Jaynes–Cummings–Hubbard model on the simple cubic lattice at filling 1

Each site of the infinite simple cubic lattice holds any number of photons a, and one two-level atom with lowering operator σ, so that n = a†a + σ†σ counts excitations. A site has 6 neighbours.
H = −Σ_⟨ij⟩ K_ij + Σ u_i, with K_ij = a_i†a_j + h.c. and u = 10σ†σ − 20(a†σ + σ†a).
Bound e, the lowest energy per site at mean density ⟨n⟩ = 1.

Bounds and percentage ranges are rounded outwards (lower ends down, upper ends up). Gaps and other percentages come from the printed numbers.

Anderson's bound writes H as a sum of overlapping cluster Hamiltonians h, each at least its lowest level. A chemical potential handles the density: replacing u by v = u + 15n shifts e by 15. Each h conserves N = Σ n, so small N can be diagonalized (levels at or near the minimum are rounded down, to certified floors). For the tail of large N, h is bounded by a sum of one-site floors, since ±K_ij ≤ n_i + n_j, and a tangent to the lower polariton, 5 − √(25 + 400n), gives u ≥ −2601/244 − (400/61)n.
A bond has h = −K₁₂ + (1/6)(v₁ + v₂). On |σ, σ⟩, |a, σ⟩, |a, a⟩, |aσ, 0⟩, |a², 0⟩ (symmetrized) it is [25/3, −(10/3)√2, 0, 0, 0; −(10/3)√2, 20/3, −(10/3)√2, −1, 0; 0, −(10/3)√2, 5, 0, −2; 0, −1, 0, 20/3, −(10/3)√2; 0, 0, −2, −(10/3)√2, 5]. For N = 0…6 the lowest levels are 0, −0.757, −1.1457, −1.111, −0.856, −0.457, 0.046. For whole n the floor is (149/366)n − 867/488 ≥ 0.39n − 867/488 on each end, so h ≥ 0.39N − 867/244, which is at least −0.8233 from N = 7 on. So e ≥ −15 + 3 × (−1.1457) ≥ −18.438.

Trial states bound e from above. The best Gutzwiller product of one-site states that was found has probabilities P(0), P(1), … ≈ 0.244, 0.544, 0.182, 0.027, 0.003, <0.001, … with |⟨a⟩| = 0.83 and |⟨σ⟩| = 0.40. From its unrounded amplitudes, on-site energy −13.628 and hopping −4.118 give e ≤ −17.746. Products of clusters of 2 sites, holding 1/6 of the bonds, give −17.751. Those of 3 sites, holding 2/9 of the bonds, give −17.753.

In the table, a cluster's bonds first have equal weights within a class, each with its share of its ends. Then each u, n and bond gets its own weight. The chemical potential is optimized for every entry. Sectors up to the listed N are certified one by one, on symmetric states, which hold the lowest level by Perron–Frobenius. Gaps from the reweighted bounds to −17.753 are relative to T = 4.11, the size of the hopping energy in the cluster product.
clusters | sites | N ≤ | states in the largest sector | e ≥ (equal) | e ≥ (reweighted) | gap | seconds
bonds | 2 | 18 | 37 | −18.437 | −18.437 | 17% | 0.1
pairs of adjacent bonds | 3 | 11 | 254 | −18.188 | −18.179 | 10% | 0.4
4-rings | 4 | 14 | 1033 | −18.073 | −18.073 | 7.8% | 0.4

At the optimum the 4-site cluster has N = 4, and P(n) ≈ 0.200, 0.614, 0.174, 0.012, <0.001, …, against 0.243, 0.546, 0.182, 0.027, 0.002, <0.001, … in the cluster product. Thus −18.073 ≤ e ≤ −17.753, and the Gutzwiller bound is too high by 0.17% to 8.0% of T.

With the hopping scaled by s, using reweighted 4-rings:
s | e ≥ | Gutzwiller e ≤
1/4 | −15.770 | −15.615
1/2 | −16.283 | −15.945
3/4 | −17.100 | −16.764
5/4 | −19.126 | −18.808
3/2 | −20.227 | −19.920
2 | −22.524 | −22.241
As e is concave in s, the true hopping energy at s = 1 is at least (−22.524 + 17.753)/1 = −4.771 and at most (−17.753 + 16.283)/0.5 = −2.94.